Error bounds on the dipole moment μ_y of 2-cyanopyridine

2-Cyanopyridine, C₆H₄N₂, is the planar ring N–C(CN)–CH–CH–CH–CH, numbered 1 to 6 in that order, with C7–N8 on C2. The ring atoms lie on a circle in the yz plane, with z pointing from its centre to N1 and numbers increasing from +z towards +y, and outside bonds are radial. It has N1–C2 = 1.33, C2–C3 = 1.41, C3–C4 = 1.40, C4–C5 = 1.40, C5–C6 = 1.40, C6–N1 = 1.33, C2–C7 = 1.44, C7–N8 = 1.16 and C–H = 1.09 Å. Ĥ is the Coulomb Hamiltonian of 8 π electrons (46 more are frozen) in 8 orbitals: π₁² π₂² π₃² π₄² of Hartree–Fock (RHF) in cc-pVDZ, and the 4 virtual π combinations closest to the STO-3G space. Its rounded integrals define a finite-basis problem, not the continuum one. Energies are in mEh, with totals counted from E(RHF) = −338.447 Eh. The Fock levels are π₁ −583 (26% on C2), π₂ −488, π₃ −405 (35% on C4), π₄ −366, π₅ 149 (25% on C2), π₆ 190 (32% on C6), π₇ 339 (29% on C7) and π₈ 453 (23% on C2). Percentages are uncertified weights of orbitals on atoms and, below, of vectors in excitations i → a of the RHF determinant (only the largest are listed).

ψ is the lowest of 1764 ¹A′ states (in Cs), and A is the dipole moment μ_y, Σqy over all charges q, about the centre of nuclear charge (in D). Operators are projected on these states. Atomic orbitals are the valence STO-3G functions, projected on the active orbitals and Löwdin-orthogonalized. Enclose ⟨A⟩ in ψ from the means E, a and standard deviations σ, Δ of Ĥ, A in trial states φ: the normalized Møller–Plesset wavefunctions through a given order. A sharp floor under the second level may be used. Bounds are rounded outwards. Widths are taken from the printed bounds; other table entries, intermediate steps and diagnostics use unrounded values.

As an exception, ratios quoted in the text come from the printed numbers. Bounds on sin θ are rounded up, and the worst-case cos θ down.

The one-electron matrix of A has the rounded eigenvalues −13, −8.3, −2.6, −2.4, 3.2 (×2), 8.8, 9, and the frozen electrons add −0.5. Filling the unrounded ones from either end with 4 pairs gives A₋ = −53 ≤ A ≤ A₊ = 48. Shell by shell, RHF gives −0.479 (frozen electrons) + 2×0.745 (π₁) − 2×6.286 (π₂) + 2×2.633 (π₃) + 2×1.248 (π₄) ≈ −3.80. The determinant's Δ² = 2×3.28² (π₄ → π₅) + 2×2.45² (π₃ → π₅) + 2×2.25² (π₄ → π₆) + 2×2.24² (π₃ → π₆) + 2×1.24² (π₂ → π₇) + 2×0.755² (π₂ → π₅) + … ≈ 7.88², and its σ² = 283² is 8.3% π₃ π₄ → π₅ π₆, 6.3% π₃² → π₆² and 5.7% π₂² → π₇². The second ¹A′ level (25% π₄ → π₆), rounded down, is β = 136. A verified Cholesky factorization of Ĥ − β plus a rank-one term proves that only ψ lies below it (this step needs the whole matrix, and is not timed below).

Write ψ = φ cos θ + χ sin θ, with χ ⊥ φ. Any admixture of levels above β adds to the spread of φ's energy, so (Temple, Eckart) tan θ ≤ σ/(β − E), which for order 1 is 128.0/(136 + 75.8): at worst, sin θ = 0.518 and cos θ = 0.8553. If B ⪰ 0 has mean b in φ, Cauchy–Schwarz gives ⟨B⟩ ≥ ⟨ψ|B|φ⟩²/b ≥ (b cos θ − Δ sin θ)²/b for a positive bracket (Weinhold). Here a = −3.8 and Δ = 7.124. For B = A + 53 the bracket is 49.2×0.8553 − 7.124×0.518 = 38.4, so ⟨A⟩ ≥ −53 + 38.4²/49.2 ≈ −30. For B = 48 − A the bracket is 51.8×0.8553 − 7.124×0.518 = 40.6, so ⟨A⟩ ≤ 48 − 40.6²/51.8 ≈ 17.

The same steps for each trial state, with the milliseconds taken to find it, give:
φ | dimension | ms | E | σ | a | Δ | sin θ ≤ | lower | upper
RHF | 1 | <0.1 | 0.0 | 283 | −3.8 | 7.88 | 0.902 | −49 | 44
order 1 | 153 | 2 | −75.8 | 128 | −3.8 | 7.12 | 0.518 | −23 | 17
order 2 | 1195 | 3 | −91.2 | 71.7 | −3.7 | 6.82 | 0.301 | −13 | 5
order 3 | 1747 | 5 | −95.8 | 42.7 | −3.7 | 6.66 | 0.182 | −7.7 | 0.4
order 4 | 1764 | 6 | −97.4 | 25.6 | −3.6 | 6.56 | 0.109 | −5.7 | −1.6
order 6 | 1764 | 8 | −98.0 | 8.68 | −3.6 | 6.47 | 0.0371 | −4.2 | −3.0
order 8 | 1764 | 10 | −98.1 | 2.60 | −3.59 | 6.45 | 0.0112 | −3.75 | −3.44

The RHF value, −3.799, is first excluded by order 8, and that proves that correlation in this space raises ⟨A⟩ by 0.04 to 0.36 D. ⟨A⟩ is negative, as order 4 is the first to prove. The width at order 8 is 150% of 0.207, the distance from RHF's −3.799 to the uncertified true −3.592.

Diagonalization (uncertified) gives E₀ = −98.11 and ⟨A⟩ = −3.592, and locates the slack. For some of the trial states, the table compares the bound on sin θ that an exact E₀ would allow with the true value, and then shows what the error χ is made of and how much it changes ⟨A⟩:
φ | E − E₀ | Eckart's √((E − E₀)/(β − E₀)) | true sin θ | χ | cosine of χ and (A − a)φ | linear term, sin 2θ ⟨χ, Aφ⟩ | ⟨A⟩ − a
order 1 | 22 | 0.31 | 0.18 | 79% doubles | 0.070 | 0.18 | 0.20
order 2 | 6.9 | 0.18 | 0.10 | 67% doubles | 0.095 | 0.13 | 0.14
order 3 | 2.3 | 0.099 | 0.059 | 58% doubles | 0.11 | 0.087 | 0.088
order 4 | 0.75 | 0.057 | 0.033 | 50% doubles | 0.12 | 0.052 | 0.052
order 6 | 0.071 | 0.018 | 0.0094 | 41% quadruples | 0.12 | 0.014 | 0.014

At order 2, the bound on sin θ is 3.0 times the truth: it allows for an error only 234 above E₀, while the root-mean-square excitation is 693. For order 2, (A − a)φ is 91% singles and χ mainly doubles, and taking the two as parallel overstates the linear term 11-fold.

With order 8's sin θ ≤ 0.0112, other observables are bounded too:
observable | range | RHF | a | Δ | lower | upper
double occupancy of C2, n↑n↓ in its atomic π orbital | [0, 1] | 0.254 | 0.191 | 0.393 | 0.181 | 0.200
electric field gradient at N8, Σq(3x² − r²)/r⁵ over all other charges q, about that nucleus (in a.u.) | [−2.88, 2.6] | 0.445 | 0.436 | 1.55 | 0.401 | 0.471